Supersymmetric fermions on a graph of six sites and ten bonds

Spinless fermions may not occupy both ends of a bond, and the bonds are 1–2, 1–3, 2–3, 2–4, 2–5, 3–4, 3–5, 3–6, 4–5, 5–6. Pᵢ projects on the states with all neighbours of i empty, and H = Σᵢ λᵢ²Pᵢ + Σ λᵢλⱼ(Pᵢc†ᵢcⱼPⱼ + h.c.), the second sum over bonds. Find the lowest eigenvalue E₀, and the particle numbers N at which it occurs, for
  (a) λ = (1, 1, 3, 1, 1, 1)
  (b) λ = (1, 1, 1, 1, 2, 1)
  (c) λ = (1, 2, 3, 1, 2, 1)
  (d) λ = (1, 2, 1, 2, 3, 1)

(a) Q = Σ λᵢcᵢPᵢ has Q² = 0 and QQ† + Q†Q = H. So H ≥ 0, and Q pairs every state of positive energy with one of the other parity. Counting configurations by N gives Witten's index 1 − 6 + 5 − 1 = −1, so E₀ = 0. With kets listing the occupied sites, created in ascending order, Q|i⟩ = λᵢ|∅⟩ and
  Q|14⟩ = −|1⟩ + |4⟩; Q|15⟩ = −|1⟩ + |5⟩; Q|16⟩ = −|1⟩ + |6⟩; Q|26⟩ = −|2⟩ + |6⟩; Q|46⟩ = −|4⟩ + |6⟩
  Q|146⟩ = |14⟩ − |16⟩ + |46⟩
On N = 1 to 3, Q has the ranks 1, 4, 1, whatever the λ, as rescaling each ket by the product of its λᵢ shows. A sector has as many zero-energy states as configurations, minus the ranks of Q into it and out of it. At N = 1 the number of zero-energy states is 6 − 1 − 4 = 1, namely 3|1⟩ + 3|2⟩ − 5|3⟩ + 3|4⟩ + 3|5⟩ + 3|6⟩. On that state Q gives the coefficients 3 + 3 − 15 + 3 + 3 + 3 on |∅⟩, and Q† gives −3 + 3 on |14⟩, −3 + 3 on |15⟩, −3 + 3 on |16⟩, −3 + 3 on |26⟩, −3 + 3 on |46⟩. All these sums vanish. So E₀ = 0, and it occurs only at N = 1.

(b) Now
  Q|14⟩ = −|1⟩ + |4⟩; Q|15⟩ = −2|1⟩ + |5⟩; Q|16⟩ = −|1⟩ + |6⟩; Q|26⟩ = −|2⟩ + |6⟩; Q|46⟩ = −|4⟩ + |6⟩
  Q|146⟩ = |14⟩ − |16⟩ + |46⟩
On N = 1 to 3, Q has the ranks 1, 4, 1. At N = 1 the number of zero-energy states is 6 − 1 − 4 = 1, namely |1⟩ + |2⟩ − 8|3⟩ + |4⟩ + 2|5⟩ + |6⟩. On that state Q gives the coefficients 1 + 1 − 8 + 1 + 4 + 1 on |∅⟩, and Q† gives −1 + 1 on |14⟩, −2 + 2 on |15⟩, −1 + 1 on |16⟩, −1 + 1 on |26⟩, −1 + 1 on |46⟩. All these sums vanish. So E₀ = 0, and it occurs only at N = 1.

(c) Now
  Q|14⟩ = −|1⟩ + |4⟩; Q|15⟩ = −2|1⟩ + |5⟩; Q|16⟩ = −|1⟩ + |6⟩; Q|26⟩ = −|2⟩ + 2|6⟩; Q|46⟩ = −|4⟩ + |6⟩
  Q|146⟩ = |14⟩ − |16⟩ + |46⟩
On N = 1 to 3, Q has the ranks 1, 4, 1. At N = 1 the number of zero-energy states is 6 − 1 − 4 = 1, namely 3|1⟩ + 6|2⟩ − 11|3⟩ + 3|4⟩ + 6|5⟩ + 3|6⟩. On that state Q gives the coefficients 3 + 12 − 33 + 3 + 12 + 3 on |∅⟩, and Q† gives −3 + 3 on |14⟩, −6 + 6 on |15⟩, −3 + 3 on |16⟩, −6 + 6 on |26⟩, −3 + 3 on |46⟩. All these sums vanish. So E₀ = 0, and it occurs only at N = 1.

(d) Now
  Q|14⟩ = −2|1⟩ + |4⟩; Q|15⟩ = −3|1⟩ + |5⟩; Q|16⟩ = −|1⟩ + |6⟩; Q|26⟩ = −|2⟩ + 2|6⟩; Q|46⟩ = −|4⟩ + 2|6⟩
  Q|146⟩ = |14⟩ − 2|16⟩ + |46⟩
On N = 1 to 3, Q has the ranks 1, 4, 1. At N = 1 the number of zero-energy states is 6 − 1 − 4 = 1, namely |1⟩ + 2|2⟩ − 19|3⟩ + 2|4⟩ + 3|5⟩ + |6⟩. On that state Q gives the coefficients 1 + 4 − 19 + 4 + 9 + 1 on |∅⟩, and Q† gives −2 + 2 on |14⟩, −3 + 3 on |15⟩, −1 + 1 on |16⟩, −2 + 2 on |26⟩, −2 + 2 on |46⟩. All these sums vanish. So E₀ = 0, and it occurs only at N = 1.